Temple and Schur bounds for Fe₂Mn as a triangle

Sites 1, 3 are Fe³⁺ (s = 5/2); site 2 is Mn³⁺ (s = 2). H = Σ J Sᵢ·Sⱼ over 3 bonds (model values, cm⁻¹):
J = 24 on 2–3
J = 20 on 1–3
J = 15 on 1–2
Bound E(S), the lowest energy of total spin S, and find the ground state's spin.

Bounds are rounded outwards (lower ones down, upper ones up), and the squared elements w and the terms of Schur's sum are rounded up. Errors and differences come from the printed numbers.

With S(…) summing spins, H is H₀ = 15 S₁·S₂ + 20 S(1,2)·S₃ plus V = 4 S₂·S₃. If S(1,2) has spin a, H₀ has Kambe's levels ε = −2.5 a(a+1) + 10 S(S+1) − 198.125. Also 4 S₂·S₃ ≥ −4×2×(5/2 + 1) = −28.

By Weyl, a sector's nth level is at least its nth ε − 28; ρ is this bound for n = 2. Its first Kambe state has ⟨H⟩ = η ≥ E, where each bond of V adds J × projection factors × the dot product of the groups it joins. V's squared elements w to other states follow from 6j symbols, and only nonzero ones are listed. Temple gives E ≥ η − Σw/(ρ − η) if η < ρ. The Schur complement gives E ≥ L if L < ρ and Σ w/(ε − 28 − L) ≤ η − L.

S = 1, 3 multiplets: a = 7/2 at ε = −217.5, 5/2 at −200, 3/2 at −187.5.
  η = −217.5 + 4×(26/63)×(−45/4) = −3305/14, between −236.072 and −236.071, and ρ = −228.
  To a = 5/2 at −200: w = 4²×90/49 < 29.39
  Temple: E ≥ −236.072 − 29.39/8.071 ≥ −239.72.
  Schur: L = −238.8 works, as 29.39/10.8 ≤ 2.722 ≤ 2.728.

S = 0, 1 multiplet: a = 5/2 at ε = −220.
  η = −220 + 4×(12/35)×(−35/4) = −232, which is E.

Diagonalization certifies −237.227 ≤ E(1) ≤ −237.226. Errors from that upper end, relative to η − E ≈ −236.071 + 237.226 = 1.155, with Schur and Ritz keeping the lowest Kambe states exactly:
  Weyl: ≥ −245.5 (716%)
  Temple: ≥ −239.72 (216%)
  1 state: ≥ −238.8 (136%), ≤ −236.071 (100%)
  2 states: ≥ −237.287 (5.3%), ≤ −237.178 (4.2%)
Second-order perturbation theory, −236.071 − 29.39/17.5 ≈ −237.75, is too low by 45% of η − E.

For other spins Weyl gives E(2) ≥ −228 from a = 9/2, E(3) ≥ −168 from a = 9/2, E(4) ≥ −88 from a = 9/2, and no less for the rest. So S = 1 is lowest, by between −232 + 237.226 = 5.226 and −232 + 237.227 = 5.227 cm⁻¹.